Ground-state energy of soft matter in 7 dimensions with the double-Gaussian potential exp(−r²) − 0.25 exp(−3r²)

Identical classical particles lie in 7 dimensions at mean density 1, with the pair energy v(r) = exp(−r²) − 0.25 exp(−3r²). They may coincide. Bound e₀, the infimum of the energy per particle e over all periodic configurations, with any cell and any number of particles in it.

Bounds are rounded outwards (lower ones down, upper ones up). Unless stated otherwise, gaps come from the printed bounds.

Poisson summation gives, for any smooth and rapidly falling radial h,
e = [ĥ(0) − h(0)]/2 + ½ Σ n (v − h)(r) + ½ Σ m ĥ(k),
where n is the mean number of partners at distance r, m ≥ 0 is the Bragg intensity at |k| > 0 (1 for each reciprocal vector of a lattice), and transforms use exp(−2πik·x). The first term is Cohn and Kumar's bound if h ≤ v and ĥ ≥ 0. Numerically v̂(0) = 54.663, and v̂ dips to −0.0083 at k = 0.98, so h = v isn't allowed. The E₇* crystal has its first Bragg shell at 1.346, and putting that at the dip would take (1.346/0.98)⁷ = 9.2 particles per site.

The best trial crystal from a wider scan, and four of its rivals, with each pair on a site costing v(0) = 0.75. Both v and e use the unrounded r, and e covers all shells, with the tail bounded.
crystal | per site | first three r (n) on other sites | v(r) | e, at most
D₇⁺ | 14 | 1.929 (896), 2.062 (1176), 2.823 (6272) | 0.0242, 0.0142, 0.000345 | 26.0861
D₇⁺ | 13 | 1.908 (832), 2.04 (1092), 2.794 (5824) | 0.0262, 0.0156, 0.000408 | 26.0890
D₇⁺ | 15 | 1.948 (960), 2.082 (1260), 2.851 (6720) | 0.0225, 0.0131, 0.000295 | 26.0935
D₇⁺ | 12 | 1.887 (768), 2.017 (1008), 2.762 (5376) | 0.0285, 0.0171, 0.000487 | 26.1025
D₇⁺ | 16 | 1.966 (1024), 2.102 (1344), 2.878 (7168) | 0.0210, 0.0121, 0.000253 | 26.1109

A certificate of degree 3. With x = 0.3πr² and y = πk²/0.3, the transform takes x, x², x³ times e⁻ˣ to 3.5 − y, 15.75 − 9y + y², 86.625 − 74.25y + 16.5y² − y³ times 0.3^(−7/2) e⁻ʸ. So
h = (0.749 + 0.0342x − 0.00507x² − 0.000463x³) e⁻ˣ has
ĥ = 0.3^(−7/2) (0.748740125 + 0.04580775y − 0.0127095y² + 0.000463y³) e⁻ʸ.
Interval arithmetic proves h ≤ v and ĥ ≥ 0. It's nearly tight at r = 0 (v = 0.7500, h = 0.7490), r = 2.26 (v = 0.006051, h = 0.006043) and k = 1.3 (ĥ = 2.0×10⁻⁷). With ĥ(0) = 50.630 it gives e₀ ≥ 24.9.

Higher degrees, verified in the same way, with the best of five widths. Gaps are relative to the correlation energy, 1.246, by which the upper bound undercuts the 27.332 of uncorrelated particles. The shells (uncertified) are the first with a weight over 0.001 in the relaxed optimum, the cheapest n, m ≥ 0 that obey Poisson's formula to that degree. No configuration need have them.
degree | x/πr² | r (n) | k (m) | lower bound | gap | seconds (for that width)
3 | 0.3 | 0 (18.6), 2.258 (5909) | 1.303 (229054) | 24.99 | 88% | 0.04
7 | 0.5 | 0 (14.2), 2.009 (2134), 2.834 (1.17×10⁴) | 0.926 (147), 1.364 (1421) | 25.983 | 8.3% | 0.05
15 | 0.5 | 0 (13.3), 1.999 (2088), 2.892 (1.55×10⁴) | 0.934 (146), 1.351 (1077) | 26.0371 | 3.9% | 0.1
27 | 0.5 | 0 (13.3), 1.998 (2071), 2.882 (1.48×10⁴) | 0.934 (145), 1.348 (1032) | 26.0392 | 3.8% | 0.2
Degree 41 gave no better verified bound. So 26.0392 ≤ e₀ ≤ 26.0861.

The gap, from unrounded values, shell by shell in the best trial state:
shell | n or m | share of gap
r = 0 | 13 | 0.1%
r = 1.929 | 896 | 21.2%
r = 2.062 | 1176 | 12.7%
k = 0.907 | 64 | 29.3%
k = 0.97 | 84 | 31.1%
k = 1.328 | 448 | 1.0%
Farther shells supply 4.6%.

The last h also proves e₀ ≥ 26.4142ρ − 0.375 at every density ρ. If no two particles are closer than r₀, h ≤ v is only needed beyond it, and degree 41 gives e ≥ 26.0463 for r₀ = 0.05, e ≥ 26.0667 for r₀ = 0.1 and e ≥ 26.1433 for r₀ = 0.2. So no configuration that keeps all particles 0.2 apart can reach e₀.